Delsarte–Yudin and Cohn–Woo three-point bounds for 13 particles on the sphere S² with the long-range repulsion −r

N = 13 classical particles lie on the unit sphere in ℝ³, and r is the chord between two. The energy E sums −r over all 78 pairs, and E₀ is its minimum.

Bounds are rounded outwards (lower ones down, upper ones up). The percentages that pairs and triples leave or close come from the printed bounds, and shares of the slack are rounded so that they add up.

With t = x·y = 1 − r²/2, a pair has f(t) = −(2 − 2t)^(1/2). The zonal polynomials of S² are P₁ = t, P₂ = (3t² − 1)/2, P₃ = (5t³ − 3t)/2, P₄ = (35t⁴ − 30t² + 3)/8, P₅ = (63t⁵ − 70t³ + 15t)/8, P₆ = (231t⁶ − 315t⁴ + 105t² − 5)/16, … By the addition theorem, each structure factor S_k = 1 + (2/13) Σ_pairs P_k(t) is a sum of squares. For h = Σ c_k P_k,
E = 84.5 c₀ − 6.5 h(1) + Σ_pairs (f − h) + 6.5 Σ_(k≥1) c_k S_k,
so E₀ ≥ 84.5 c₀ − 6.5 h(1) if h ≤ f and c₁, c₂, … ≥ 0.

Where should h touch f? The uniform moments are ⟨t^j⟩ = 0, 1/3, 0, 1/5, 0, 1/7, … If S₁ to S_m vanished, a particle's 12 partners would have Σ t^j = 13⟨t^j⟩ − 1 = −1, 10/3, −1, 8/5, −1, 6/7, … up to j = m. Rule m, the Gauss or Radau quadrature for these sums, puts w partners at each root t of a polynomial. As f's derivatives are nonnegative, its Hermite interpolant there is an h ≤ f. Each has c_k ≥ 0, and proves E₀ ≥ 6.5 Σ w f. The last column is the rule's own 1 + Σ w P_(m+1)(t), which no real configuration can make negative. All entries are calculated from the unrounded t and w.
m | polynomial | t (w) | f(t) | lower bound | S_(m+1)
1 | 12t + 1 | −1/12 (12) | −1.472 | −114.82 | −4.9
2 | (t + 1)(33t − 7) | −1 (2.93), 7/33 (9.08) | −2.000, −1.255 | −112.072 | −4.6
3 | 27t² + 6t − 7 | −0.632 (5.68), 0.410 (6.32) | −1.807, −1.086 | −111.331 | −2.2
4 | (t + 1)(35t² − 2t − 7) | −1 (1.16), −0.420 (5.59), 0.477 (5.25) | −2.000, −1.685, −1.023 | −111.2050 | −0.78
5 | 20t³ + 15t² − 6t − 3 | −0.898 (1.91), −0.341 (5.08), 0.489 (5.01) | −1.948, −1.638, −1.011 | −111.1920 | 3.2
At m = 6, the rule has a root outside (−1, 1). Rule 5 has S₇ = 3.5, S₈ = −1.7, S₉ = 0.55, S₁₀ = 0.83, S₁₁ = 0.74. Imposing S_k ≥ 0 up to k = 20 gives −111.1899.

For an explicit h of degree 5, round the nodes to −0.9, −0.9, −0.3, −0.3, 0.5, 0.5 (doubled where h is tangent). Calculated unrounded and shown to 6 decimals, f's divided differences are
order 0: −1.949359, −1.949359, −1.612452, −1.612452, −1, −1
order 1: 0.512989, 0.561512, 0.620174, 0.765564, 1
order 2: 0.080872, 0.097769, 0.181738, 0.293044
order 3: 0.028162, 0.059978, 0.139132
order 4: 0.022726, 0.056539
order 5: 0.024152
h = −1.949359 + 0.512989(t + 0.9) + 0.080872(t + 0.9)² + 0.028162(t + 0.9)²(t + 0.3) + 0.022726(t + 0.9)²(t + 0.3)² + 0.024152(t + 0.9)²(t + 0.3)²(t − 0.5)
= −1.414543 + 0.705239t + 0.176749t² + 0.101542t³ + 0.068615t⁴ + 0.024152t⁵
= −1.341903 + 0.776515 P₁ + 0.157041 P₂ + 0.051351 P₃ + 0.015683 P₄ + 0.003067 P₅.
Here f − h = (t + 0.9)²(t + 0.3)²(t − 0.5)² f⁽⁶⁾(ξ)/720 ≥ 0, h(1) = −0.3382 and E₀ ≥ −111.193.

Could real particles follow rule 5? Call its shells A, B, C. The polynomials ℓ_a = Σ ℓ_ak P_k that are 1 on shell a and 0 on the others are 0.2153 − 0.1917 P₁ + 0.863 P₂, 0.2295 − 0.8837 P₁ − 1.4415 P₂, 0.5552 + 1.0754 P₁ + 0.5784 P₂. Sums of their products would be uniform averages, so a pair in shell c, at t, would carry 13 Σ ℓ_ak ℓ_bk P_k(t)/n_k − ℓ_a(1)δ_bc − ℓ_b(1)δ_ac triangles with the other sides a and b, where n_k = 1, 3, 5 counts harmonics. The table uses the unrounded t and ℓ, and takes each triangle on one of its sides.
ab on c | Gram determinant | count
AA on A | −2.868 | 0.061
AB on A | −1.28 | −0.217
AC on A | −0.063 | 1.068
BB on A | −0.249 | 1.48
BC on A | 0.138 | 3.816
CC on A | −0.716 | 0.124
BB on B | 0.571 | 1.964
BC on B | 0.642 | 1.558
CC on B | 0.241 | 2.014
CC on C | 0.516 | 1.919
The count is negative for AB on A. The count is positive, although a negative determinant forbids the triangle, for AA on A, AC on A, BB on A and CC on A.

For three distinct particles x, y, z let u = x·y, v = x·z, p = y·z − uv and q = (1 − u²)(1 − v²). The zonal polynomials of the azimuths about x become Q₀ = 1, Q₁ = p, Q₂ = 2p² − q, Q₃ = 4p³ − 3pq, Q₄ = 8p⁴ − 8p²q + q², Q₅ = 16p⁵ − 20p³q + 5pq², … Averaged over triples, M_k[i, j] = 11⟨u^i v^j Q_k⟩ + ⟨u^(i+j) (1 − u²)^k⟩ is positive semidefinite, by the same addition theorem, and the Gram determinant requires q ≥ p². A semidefinite program adds this up to total degree D, and interval arithmetic verifies its bound.
D | moments | nearest shells t (w) with w > 0.06, uncertified | lower bound | seconds
10 | 66 | …, −0.91 (0.9), −0.5 (3.5), −0.18 (2.2), 0.45 (2.2), 0.52 (2.7) | −111.1867 | 0.5
12 | 101 | …, −0.53 (2.5), −0.27 (2.8), 0.14 (0.3), 0.44 (3), 0.56 (1.9) | −111.1825 | 0.95
14 | 146 | …, −0.4 (3.3), −0.12 (1.1), 0.34 (1.3), 0.51 (3.6), 0.62 (0.2) | −111.17992 | 4.0
16 | 203 | …, −0.48 (2.9), −0.25 (2.1), 0.1 (0.4), 0.42 (2.4), 0.55 (2.5) | −111.17789 | 12

The best of 1000 numerical descents has, numerically, the point group C2v, 6 kinds of site (4 + 2 + 2 + 2 + 2 + 1) and the Delaunay coordinations 4 (×1), 5 (×10), 6 (×2), with t from −0.999 to 0.608. Its verified energy gives −111.17789 ≤ E₀ ≤ −111.17040. Random positions average −104.000, so the correlation energy (the amount that the upper bound saves) is 7.170. Pairs alone leave 0.27% of the correlation energy. Triples close 16.4% of that at D = 10, 37.9% at D = 12, 51.2% at D = 14 and 61.6% at D = 16, leaving 0.10%.

At D = 12 the gain over pairs (uncertified) falls to 93% without M₀, 1% without M₁, 40% without M₂, 47% without M₃ and 78% without M₄. It stays above 95% without any one of q ≥ p² and M₅. These tests don't cover the other constraints. At D = 16, S₁ to S₉ are 0, 0.00042, 0.0024, 0.015, 0.16, 3.6, 1.4, 0.41, 0.055 in the relaxed optimum (where 0 means under 10⁻⁴) and 1.8×10⁻⁷, 0.00044, 0.018, 0.0094, 0.25, 3.4, 1.5, 0.50, 0.063 in the trial. On the trial, the certificate's slack comes from penalized triangles (30%), M₄ (17%), M₂ (15%), M₃ (12%), M₀ (7%), M₁ (6%) and smaller terms (13%). No pair's slack can exceed the gap, so interval bounds on it show that a ground state has every r ≥ 0.35.